Building a superpotential for the Hellmann pseudopotential in two dimensions, one function at a time

In the continuum in two dimensions, H = −½∇² + V(r) in atomic units, with V(r) = −1/r + 20e^(−0.5r)/r. Bound the lowest level E with m = 0 and with |m| = 2 by factorizing H. Errors are relative to the binding energy.

Bounds are rounded outwards (lower ones down, upper ones up). Errors come from the printed numbers, unless stated otherwise.

For m = 0 and any φ(r), let A = d/dr − 1/(2r) + φ. On reduced radial functions H = ½A†A + L, where L = V + ½(φ′ + φ/r − φ²), so E ≥ inf L (Barta), as A†A ≥ 0. If the solution of Au = 0 has a finite norm and energy, it gives the upper bound ⟨L⟩. Maximizing inf L is a convex problem. Of 26 candidate terms, each step adds the one that does best and can be rounded and proved in interval arithmetic, with near ties going to the shorter formula. A few of the others, picked by rank, are compared with it, using unrounded and uncertified optima. The tables give each step's bounds, L at a few radii, and the time to round and prove the lower bound. Errors are measured from the middle of the node count's interval.

1. Alone, r e^(−0.04r²) leaves an error of 25%. Using r/(2500 + r²) instead would make it 1.5 times as large, and using r/√(2500 + r²) instead would make it 1.5 times as large. With φ = −0.3r e^(−0.04r²), L = −1/r − 0.3e^(−0.04r²) + 0.012r²e^(−0.04r²) + 20e^(−0.5r)/r − 0.045r²e^(−0.08r²) ≥ −0.0751, tightest at r ≈ 12.
2. Adding r/√(2500 + r²) removes 34% of the error. That gain would be 96% as large with r/(2500 + r²), 48% with a constant and 30% with 1/√r. With φ = −0.35r e^(−0.04r²) + 0.3r/√(2500 + r²), L = −1/r − 0.35e^(−0.04r²) + 0.014r²e^(−0.04r²) + 20e^(−0.5r)/r + 0.3/√(2500 + r²) − 0.06125r²e^(−0.08r²) + 0.105r²e^(−0.04r²)/√(2500 + r²) − 0.045r²/(2500 + r²) − 0.15r²/(2500 + r²)^(3/2) ≥ −0.07, tightest at r ≈ 12. Here u = √r exp(−0.3√(2500 + r²) − 4.375e^(−0.04r²)).
3. Adding e^(−0.2r) removes 34% of the error. That gain would be 88% as large with r e^(−0.01r²), 31% with 1/(5 + r) and 13% with r/√(25 + r²). With φ = −0.2r e^(−0.04r²) + 0.36r/√(2500 + r²) − 0.65e^(−0.2r), φ′ = (0.016r² − 0.2)e^(−0.04r²) + 900/(2500 + r²)^(3/2) + 0.13e^(−0.2r) and L ≥ −0.0667, tightest at r ≈ 6.4 and 11.
4. Adding r/√(25 + r²) removes 91% of the error. That gain would be 99.6% as large with 1/(50 + r). With φ = −0.07r e^(−0.04r²) + 0.17r/√(2500 + r²) − 1.538e^(−0.2r) + 0.1714r/√(25 + r²), φ′ = 0.0028(2r² − 25)e^(−0.04r²) + 425/(2500 + r²)^(3/2) + 0.3076e^(−0.2r) + 4.285/(25 + r²)^(3/2) and L ≥ −0.06081, tightest at r ≈ 7.6, 13, 18 and 150.
5. Adding a constant removes 94% of the error. That gain would be 47% as large with 1/(5 + r). With φ = 0.005r e^(−0.04r²) − 0.066r/√(2500 + r²) + 0.86e^(−0.2r) + 4.6806r/√(25 + r²) − 4.333, φ′ = 0.0002(25 − 2r²)e^(−0.04r²) − 165/(2500 + r²)^(3/2) − 0.172e^(−0.2r) + 117.015/(25 + r²)^(3/2) and L ≥ −0.060241, tightest at r ≈ 6.3, 10 and 17.

A validated node count gives −0.06020516 < E < −0.06020515.
step | lower | error | upper | error | L(6) | L(9.3) | L(13) | L(17) | L(30) | time
1 | −0.0751 | 25% | u ∉ L² | – | −0.0604 | −0.0676 | −0.0726 | −0.0586 | −0.0333 | 10 ms
2 | −0.07 | 16% | −0.0584 | 3.0% | −0.0649 | −0.0552 | −0.0691 | −0.0578 | −0.0408 | 50 ms
3 | −0.0667 | 11% | −0.0585 | 2.8% | −0.0651 | −0.0643 | −0.0643 | −0.0550 | −0.0447 | 70 ms
4 | −0.06081 | 1.0% | −0.05997 | 0.39% | −0.05126 | −0.06029 | −0.06081 | −0.06076 | −0.05953 | 0.1 s
5 | −0.060241 | 0.060% | −0.0602038 | 0.0023% | −0.060200 | −0.060231 | −0.060230 | −0.060241 | −0.059456 | 0.2 s

Refitting without one term multiplies the final unrounded error by 1.5 (r e^(−0.04r²)), 4.0 (r/√(2500 + r²)), 6.1 (e^(−0.2r)), 18 (r/√(25 + r²)) and 17 (a constant). At step 5 the dual optimum (uncertified), the lowest-energy distribution that these terms can't rule out, puts probabilities 0.044, 0.542 and 0.414 at r ≈ 6.17, 10.5 and 17.3. Its ⟨r⟩ ≈ 13.1 and ⟨V⟩ ≈ −0.0707 compare with the true 13.1 and −0.0707.

For |m| = 2, L = V + ½(φ′ + 5φ/r − φ²).

1. Alone, r/(400 + r²) leaves an error of 13%. Using r/√(100 + r²) instead would make it 1.1 times as large, and using r e^(−0.05r) instead would make it 1.1 times as large. With φ = 10r/(400 + r²), L = −1/r + 20e^(−0.5r)/r + 30/(400 + r²) − 60r²/(400 + r²)² ≥ −0.0533, tightest at r ≈ 12. Here u = r^(5/2) (400 + r²)⁻⁵.
2. Adding e^(−0.2r) removes 73% of the error. That gain would be 89% as large with a constant. With φ = 10.4r/(400 + r²) − 0.63e^(−0.2r), L = −1/r − 1.575e^(−0.2r)/r + 0.063e^(−0.2r) − 0.19845e^(−0.4r) + 20e^(−0.5r)/r + 31.2/(400 + r²) + 6.552r e^(−0.2r)/(400 + r²) − 64.48r²/(400 + r²)² ≥ −0.0487, tightest at r ≈ 10 and 19. Here u = r^(5/2) (400 + r²)^(−5.2) exp(−3.15e^(−0.2r)).
3. Adding r e^(−0.04r²) removes 72% of the error. That gain would be 55% as large with 1/(50 + r). With φ = 9.93r/(400 + r²) − 0.63e^(−0.2r) − 0.073r e^(−0.04r²), φ′ = −9.93(20 + r)(r − 20)/(400 + r²)² + 0.126e^(−0.2r) + 0.00292(2r² − 25)e^(−0.04r²) and L ≥ −0.0475, tightest at r ≈ 8.1, 12 and 17.

A validated node count gives −0.0470229 < E < −0.0470228.
step | lower | error | upper | error | L(7) | L(11) | L(14) | L(20) | L(30) | time
1 | −0.0533 | 13% | −0.0362 | 23% | −0.0043 | −0.0526 | −0.0529 | −0.0500 | −0.0422 | 10 ms
2 | −0.0487 | 3.6% | −0.04637 | 1.4% | −0.0296 | −0.0483 | −0.0477 | −0.0486 | −0.0433 | 30 ms
3 | −0.0475 | 1.0% | −0.046924 | 0.21% | −0.04592 | −0.04746 | −0.04742 | −0.04723 | −0.04158 | 60 ms

At step 2 the dual optimum (uncertified), the lowest-energy distribution that these terms can't rule out, puts probabilities 0.473 and 0.527 at r ≈ 9.88 and 19.5. Its ⟨r⟩ ≈ 14.9 and ⟨V⟩ ≈ −0.0680 compare with the true 15.0 and −0.0663.

These factorizations alone put the excitation energy between 0.01270 and 0.01332.